The magnetization curve of the spin-(3/2, 2) XXZ bond-alternating chain with single-ion anisotropy

Each cell n ∈ ℤ has spins aₙ and bₙ of lengths 3/2 and 2 (ħ = 1), and

H = H₀ − h Sᶻ_total, with H₀ = Σₙ [−(aˣₙbˣₙ + aʸₙbʸₙ) − 2 aᶻₙbᶻₙ + 0.5 (bˣₙaˣₙ₊₁ + bʸₙaʸₙ₊₁) + bᶻₙaᶻₙ₊₁ + 0.25 [(aᶻₙ)² + (bᶻₙ)²]].

Bound M, the ground state's Sᶻ per cell, for h ≥ 0.

Bounds on energies, M and h are rounded outwards (lower ones down, upper ones up). Widths come from the printed bounds.

Let e(h) be the ground-state energy per cell. At h = 1.6, the translates of

K = −(aˣ₂bˣ₂ + aʸ₂bʸ₂) − 2 aᶻ₂bᶻ₂ + 0.3 (bˣ₁aˣ₂ + bʸ₁aʸ₂) + 0.2 (bˣ₂aˣ₃ + bʸ₂aʸ₃) + 0.55 bᶻ₁aᶻ₂ + 0.45 bᶻ₂aᶻ₃ + 0.25 (aᶻ₂)² + 0.25 (bᶻ₂)² − 0.8 aᶻ₂ − 0.8 aᶻ₃ − 0.8 bᶻ₁ − 0.8 bᶻ₂

add up to H. The lowest sectors of K begin at −7.548 for total Sᶻ = 0 (60 states), −7.578 for 1 (56), −7.583 for 2 (46) and −7.555 for 3 (33). So e(1.6) ≥ −7.583.

Below, L ≤ e comes in the same way from clusters of up to five spins, with the best added operator that cancels between translates. These are separate certificates, which are not printed, and L(1.6) = −7.5402 improves on the bound from K. A matrix-product state with ⟨H₀⟩ ≤ ε and magnetization m (both rounded safely) gives e ≤ U = ε − hm, rounded up. Reversing all spins shows that M ≥ 0 for h > 0. A ground state at h is a trial state at h′, so (h′ − h)M ≤ U(h) − L(h′), and the best h′ on each side gives the last column. A cluster certificate proves M = 3.5 for h > 1.746.

h | ε | m | U | L | proved M
0 | −7.5379 | 0 | −7.5379 | −7.54 | within ±0.0015
0.2 | −7.5379 | 0 | −7.5379 | −7.54001 | 0 to 0.0017
0.4 | −7.5379 | 0 | −7.5379 | −7.5401 | 0 to 0.0020
0.6 | −7.5379 | 0 | −7.5379 | −7.5401 | 0 to 0.0023
0.8 | −7.5379 | 0 | −7.5379 | −7.5401 | 0 to 0.0029
1 | −7.5379 | 0 | −7.5379 | −7.5401 | 0 to 0.0039
1.2 | −7.5379 | 0 | −7.5379 | −7.5401 | 0 to 0.0058
1.4 | −7.5379 | 0 | −7.5379 | −7.5402 | 0 to 0.012
1.6 | −7.5379 | 0 | −7.5379 | −7.5402 | 0 to 1.00
1.8 | −1.4375 | 3.5 | −7.7375 | −7.7375 | 3.5

The trial energy −7.5379 exceeds L(1.6) by at most 0.0023, so M ≤ 0.0023/(1.6 − h) below 1.6. For 0 < h ≤ 1.2, this keeps M within 0 to 0.0058. The trial state at h = 0 has, averaged over n, ⟨aˣₙbˣₙ + aʸₙbʸₙ⟩ = 0.022, ⟨aᶻₙbᶻₙ⟩ = 2.948, ⟨bˣₙaˣₙ₊₁ + bʸₙaʸₙ₊₁⟩ = −0.405, ⟨bᶻₙaᶻₙ₊₁⟩ = −2.962, ⟨(aᶻₙ)²⟩ = 2.221 and ⟨(bᶻₙ)²⟩ = 3.954.

At h = 0.8, the rows 0 and 1.6 give (−7.54 + 7.5379)/0.8 ≤ M ≤ (−7.5379 + 7.5402)/0.8. That interval depends on the cluster (a run of sites in the order a₁, b₁, a₂, …) as follows. The row b₁…a₃ beats the −7.583 of K on the same cluster, because K has only simple weights and no other added operator.

best of up to three clusters of each length, by the sum of both L | L(0) | L(1.6) | M(0.8) | width, as a part of saturation | time
b₁a₂b₂ | −7.5477 | −7.557 | 0 to 0.024 | 0.69% | 0.2 s
b₁…a₃ | −7.5476 | −7.5476 | 0 to 0.013 | 0.37% | 0.6 s
first table (up to 5 spins) | −7.54 | −7.5402 | 0 to 0.0029 | 0.083% | 11 s

The rounded table can't prove an exactly flat plateau, but it limits how wide one can be. A state of magnetization M has ⟨H₀⟩ ≥ L + hM for every row of the first table. To be a ground state it must lie at or below every trial energy, which is possible only between the fields listed here for chosen values of M, and in any case not beyond the saturation bound 1.746.

M | ⟨H₀⟩ ≥ | lowest h | highest h
0 | −7.54 | 0 | (−1.4375 + 7.54)/3.5 ≤ 1.75
1/2 | −6.7402 | (−6.7402 + 7.5379)/0.5 ≥ 1.59 | (−1.4375 + 6.7402)/(3.5 − 0.5) ≤ 1.77
3/2 | −5.0375 | (−5.0375 + 7.5379)/1.5 ≥ 1.66 | (−1.4375 + 5.0375)/(3.5 − 1.5) ≤ 1.80
5/2 | −3.2375 | (−3.2375 + 7.5379)/2.5 ≥ 1.72 | (−1.4375 + 3.2375)/(3.5 − 2.5) ≤ 1.80